A ladder of bounds on the lowest ¹Σ⁺, ³Σ⁺ and ³Π levels of LiHe₂H⁶⁺ (line, R = 2 bohr)

Two electrons move in the continuum around fixed nuclei: He(1), Li, H and He(2) lie on a line in that order, with spacing R, where R = 2. In atomic units Ĥ = h₁ + h₂ + 1/r₁₂, with h = −∇²/2 − 2/r_He(1) − 3/r_Li − 1/r_H − 2/r_He(2). Energies omit the nuclear repulsion, 2/2 + 3/2 + 6/2 + 2/4 + 6/4 + 4/6 ≈ 8.167. The point group is C∞v, of whose rotations about the z axis only multiples of 45° are used to sort the states. In each of the sectors ¹Σ⁺ (totally symmetric), ³Σ⁺ and ³Π (transforming like x), the levels are E₀ ≤ E₁ ≤ …, with each multiplet counted once. Enclose E₀.

Bounds are rounded outwards (lower ones and ρ down, upper ones up). Percentage gaps come from the printed numbers.

The simplest bound unites the centres. With the hydrogen-like g_A = −∇²/2 − 8/r_A, h = (1/4)g_He(1) + (3/8)g_Li + (1/8)g_H + (1/4)g_He(2), so dropping the repulsion and filling each g's shells gives at least −64 for singlets (1s²) and −40 for triplets (1s 2s). The states of h below −1.82 are counted by the eigenvalues above 1 of its Birman–Schwinger kernel. Expanding that in 1540 Sturmians, with a bound on the rest, shows that eigenvalue number 17 is at most 0.975, so there are only 16: 8×σ + 3×π + δ. Gaussian orbitals |i⟩ approximate those, and π + 4×σ more, marked °, allow for correlation. Bounds on their residuals prove h ≥ Σ eᵢ|i⟩⟨i| − 1.82(1 − P), where P projects on all 22. These are the main ones used below, with their radius about the centre of charge, their mean inverse distance from each kind of centre (which shows where they sit) and their e:

orbital | √⟨r²⟩ | ⟨1/r_He(1)⟩ | ⟨1/r_Li⟩ | ⟨1/r_H⟩ | ⟨1/r_He(2)⟩ | e
1σ | 0.956 | 0.50 | 3.00 | 0.50 | 0.25 | −6.505
2σ | 2.67 | 1.93 | 0.60 | 0.27 | 0.18 | −4.141
3σ | 2.99 | 0.19 | 0.31 | 0.69 | 1.67 | −3.664
4σ | 1.95 | 0.31 | 0.64 | 1.03 | 0.73 | −3.299
1π | 1.8 | 0.47 | 0.84 | 0.44 | 0.24 | −2.934
5σ | 2.3 | 0.83 | 0.86 | 0.35 | 0.21 | −2.646
2π | 2.5 | 0.42 | 0.46 | 0.50 | 0.33 | −2.274
3π | 3.1 | 0.42 | 0.44 | 0.40 | 0.38 | −2.004
4π° | 1.9 | 0.42 | 1.27 | 0.44 | 0.28 | −1.591

¹Σ⁺ has 12·13/2 (σ⊗σ) + 4·5/2 (π⊗π) + 1·2/2 (δ⊗δ) = 89 configurations. ³Σ⁺ has 12·11/2 (σ⊗σ) + 4·3/2 (π⊗π) = 72 configurations. ³Π has 12·4 (σ⊗π) + 4·1 (π⊗δ) = 52 configurations. Without repulsion a configuration has its bare energy, the sum of its e. A state with an electron outside P is only known to lie above −6.505 − 1.82 = −8.325, a ceiling on every bound from these orbitals. Bazley's projection restores part of the repulsion: by Cauchy–Schwarz, 1/r₁₂ is at least the operator that is (Q r₁₂ Q)⁻¹ on a set Q of configurations and 0 elsewhere, so that replacement lowers every level.

Alone in Q, a configuration is lifted by 1/⟨r₁₂⟩, which is less than its true ⟨1/r₁₂⟩, while the others stay at their bare energies. The lowest few are:

sector | configuration | bare | ⟨r₁₂⟩ | bare + 1/⟨r₁₂⟩ | ⟨1/r₁₂⟩
¹Σ⁺ | (1σ)² | −6.505 − 6.505 = −13.010 | 0.7323 | −11.64 | 1.87
¹Σ⁺ | 1σ 2σ | −6.505 − 4.141 = −10.646 | 1.956 | −10.13 | 0.602
¹Σ⁺ | 1σ 3σ | −6.505 − 3.664 = −10.169 | 3.630 | −9.89 | 0.311
¹Σ⁺ | 1σ 4σ | −6.505 − 3.299 = −9.804 | 2.225 | −9.35 | 0.640
³Σ⁺ | 1σ 2σ | −6.505 − 4.141 = −10.646 | 1.994 | −10.14 | 0.553
³Σ⁺ | 1σ 3σ | −6.505 − 3.664 = −10.169 | 3.634 | −9.89 | 0.304
³Σ⁺ | 1σ 4σ | −6.505 − 3.299 = −9.804 | 2.273 | −9.36 | 0.558
³Σ⁺ | 1σ 5σ | −6.505 − 2.646 = −9.151 | 1.813 | −8.60 | 0.667
³Π | 1σ 1π | −6.505 − 2.934 = −9.439 | 1.606 | −8.82 | 0.743
³Π | 1σ 2π | −6.505 − 2.274 = −8.779 | 2.537 | −8.38 | 0.454
³Π | 1σ 3π | −6.505 − 2.004 = −8.509 | 3.031 | −8.18 | 0.413
³Π | 1σ 4π° | −6.505 − 1.591 = −8.096 | 1.634 | −7.48 | 0.920

With Q made of all configurations of the lowest orbitals (17 s in all), each sector's first two levels are bounded as follows:

orbitals | size of Q in ¹Σ⁺ | E₀ ≥ | E₁ ≥ | size of Q in ³Σ⁺ | E₀ ≥ | E₁ ≥ | size of Q in ³Π | E₀ ≥ | E₁ ≥
1 | 1 | −11.645 | −10.646 | 0 | −10.646 | −10.169 | 0 | −9.439 | −8.779
2 | 3 | −11.637 | −10.169 | 1 | −10.169 | −10.145 | 0 | −9.439 | −8.779
3 | 6 | −11.636 | −10.124 | 3 | −10.145 | −9.894 | 0 | −9.439 | −8.779
4 | 10 | −11.624 | −10.122 | 6 | −10.142 | −9.890 | 0 | −9.439 | −8.779
7 | 16 | −11.594 | −10.109 | 10 | −10.134 | −9.890 | 5 | −8.812 | −8.779
12 | 27 | −11.583 | −10.104 | 18 | −10.128 | −9.889 | 18 | −8.801 | −8.387
16 | 43 | −11.575 | −10.097 | 31 | −10.123 | −9.889 | 27 | −8.800 | −8.387
19 | 56 | −11.541 | −10.095 | 42 | −10.123 | −9.888 | 40 | −8.774 | −8.383
22 | 89 | −11.467 | −10.087 | 72 | −10.117 | −9.888 | 52 | −8.771 | −8.383

For a normalized ψ of K symmetrized correlated Gaussians, λ = ⟨Ĥ⟩ is an upper bound and r = (Ĥ − λ)ψ is the residual. If λ < ρ ≤ E₁, then (Ĥ − E₀)(Ĥ − ρ) ≥ 0, which gives Temple's E₀ ≥ λ − ‖r‖²/(ρ − λ). Even with half its kinetic energy, h is certified to stay above −13.9. So with T the electrons' kinetic energy and any s > 0, Ĥ + c ≥ (T + s)/2 for c = 27.8 + s/2. Dividing the product by Ĥ + c discounts the residual's short wavelengths, and gives the weighted bound E₀ ≥ λ − μ(ρ + c)/(ρ − λ) for a certified μ ≥ 2⟨r|(T + s)⁻¹|r⟩. Both norms are rounded up far enough to cover the rounding of λ.

¹Σ⁺ has ρ = −10.087, s = 10 and c = 32.8:

K | λ | ‖r‖² | μ | Temple's bound | weighted bound | seconds
4 | −11.236 | 23.0 | 0.102 | −31.3 | −13.253 | 0.09
8 | −11.279 | 13.1 | 0.0276 | −22.3 | −11.805 | 0.2
16 | −11.293 | 7.95 | 0.00760 | −17.89 | −11.437 | 0.4
32 | −11.2968 | 3.74 | 0.00123 | −14.39 | −11.3199 | 1
64 | −11.29738 | 1.42 | 0.000127 | −12.48 | −11.29977 | 2.7
128 | −11.297438 | 0.573 | 1.14×10⁻⁵ | −11.771 | −11.297652 | 10
256 | −11.2974426 | 0.306 | 1.12×10⁻⁶ | −11.551 | −11.2974637 | 37

In the last row ρ − λ = 1.2104426, so the weighted bound subtracts 1.12×10⁻⁶·22.713/1.2104426 ≤ 0.0000211.

³Σ⁺ has ρ = −9.888, s = 10 and c = 32.8:

K | λ | ‖r‖² | μ | Temple's bound | weighted bound | seconds
4 | −9.987 | 21.1 | 0.171 | −223.2 | −49.563 | 0.1
8 | −10.071 | 13.3 | 0.0392 | −82.8 | −14.979 | 0.2
16 | −10.093 | 7.28 | 0.00948 | −45.7 | −11.153 | 0.6
32 | −10.098 | 3.63 | 0.00152 | −27.4 | −10.264 | 1.2
64 | −10.0992 | 1.69 | 0.000283 | −18.11 | −10.1300 | 3.3
128 | −10.09940 | 0.711 | 3.15×10⁻⁵ | −13.47 | −10.10282 | 7.8
256 | −10.099414 | 0.292 | 3.61×10⁻⁶ | −11.49 | −10.099806 | 29

In the last row ρ − λ = 0.211414, so the weighted bound subtracts 3.61×10⁻⁶·22.912/0.211414 ≤ 0.000392.

³Π has ρ = −8.383, s = 10 and c = 32.8 (its Gaussians also reach ³Φ, which Bazley's bound puts above −8.325):

K | λ | ‖r‖² | μ | Temple's bound | weighted bound | seconds
4 | −8.669 | 16.2 | 0.0808 | −65.4 | −15.568 | 0.1
8 | −8.719 | 10.2 | 0.0340 | −39.1 | −11.190 | 0.3
16 | −8.741 | 5.78 | 0.00947 | −24.9 | −9.387 | 0.7
32 | −8.747 | 2.77 | 0.00232 | −16.36 | −8.903 | 1.8
64 | −8.7481 | 1.57 | 0.000430 | −13.05 | −8.7769 | 4.9
128 | −8.74834 | 0.628 | 8.83×10⁻⁵ | −10.47 | −8.75425 | 15
256 | −8.74837 | 0.478 | 2.49×10⁻⁵ | −10.06 | −8.75004 | 56

In the last row ρ − λ = 0.36537, so the weighted bound subtracts 2.49×10⁻⁵·24.417/0.36537 ≤ 0.00167.

Here are the lower bounds together. In brackets is each one's gap to the best upper bound, relative to the ionization energy (the ion's ground energy, from a separate trial function, less this level's upper bound: −6.503 + 11.297 = 4.794 for ¹Σ⁺, −6.503 + 10.099 = 3.596 for ³Σ⁺, −6.503 + 8.748 = 2.245 for ³Π).

method | ¹Σ⁺ | ³Σ⁺ | ³Π
united centres | −64 (1099%) | −40 (831%) | −40 (1392%)
bare | −13.010 (36%) | −10.646 (15%) | −9.439 (31%)
Bazley, one configuration | −11.645 (7.2%) | −10.169 (1.9%) | −8.817 (3.1%)
Bazley, 22 orbitals | −11.467 (3.5%) | −10.117 (0.49%) | −8.771 (1.0%)
Temple | −11.551 (5.3%) | −11.49 (39%) | −10.06 (58%)
weighted | −11.2974637 (0.00044%) | −10.099806 (0.011%) | −8.75004 (0.074%)
E₀ ∈ | [−11.2974637, −11.2974426] | [−10.099806, −10.099414] | [−8.75004, −8.74837]

³Σ⁺ − ¹Σ⁺ is in [1.1976366, 1.1980497], and the first row whose bound on ³Σ⁺ proves that order is "bare". ³Π − ¹Σ⁺ is in [2.5474026, 2.5490937], and the first row whose bound on ³Π proves that order is "bare". Adding at least 8.166 for the centres puts ¹Σ⁺ above −3.132, at least 4.090 above separated ground-state Li⁺ + He²⁺ + He²⁺ + H⁺ (at most −(3 − 5/16)² ≤ −7.222, by a screened 1s² trial function). Adding at least 8.166 for the centres puts ³Σ⁺ above −1.934, at least 4.566 above separated ground-state Li²⁺ + He⁺ + He²⁺ + H⁺ (−9/2 − 2 = −6.5). The lowest triplet is ³Σ⁺, as the same methods give ³Π ≥ −8.75004 and at least −8.325 in every other sector. The last trial functions have these means, which are not bounds (Σ runs over the electrons, and equivalent centres are averaged):

state | kinetic energy | r₁₂ | 1/r₁₂ | Σ1/r_He(1) | Σ1/r_Li | Σ1/r_H | Σ1/r_He(2)
¹Σ⁺ | 7.204 | 0.883 | 1.544 | 1.036 | 5.328 | 0.995 | 0.498
³Σ⁺ | 6.596 | 2.07 | 0.525 | 2.483 | 3.547 | 0.767 | 0.423
³Π | 5.407 | 1.89 | 0.631 | 0.958 | 3.650 | 0.929 | 0.496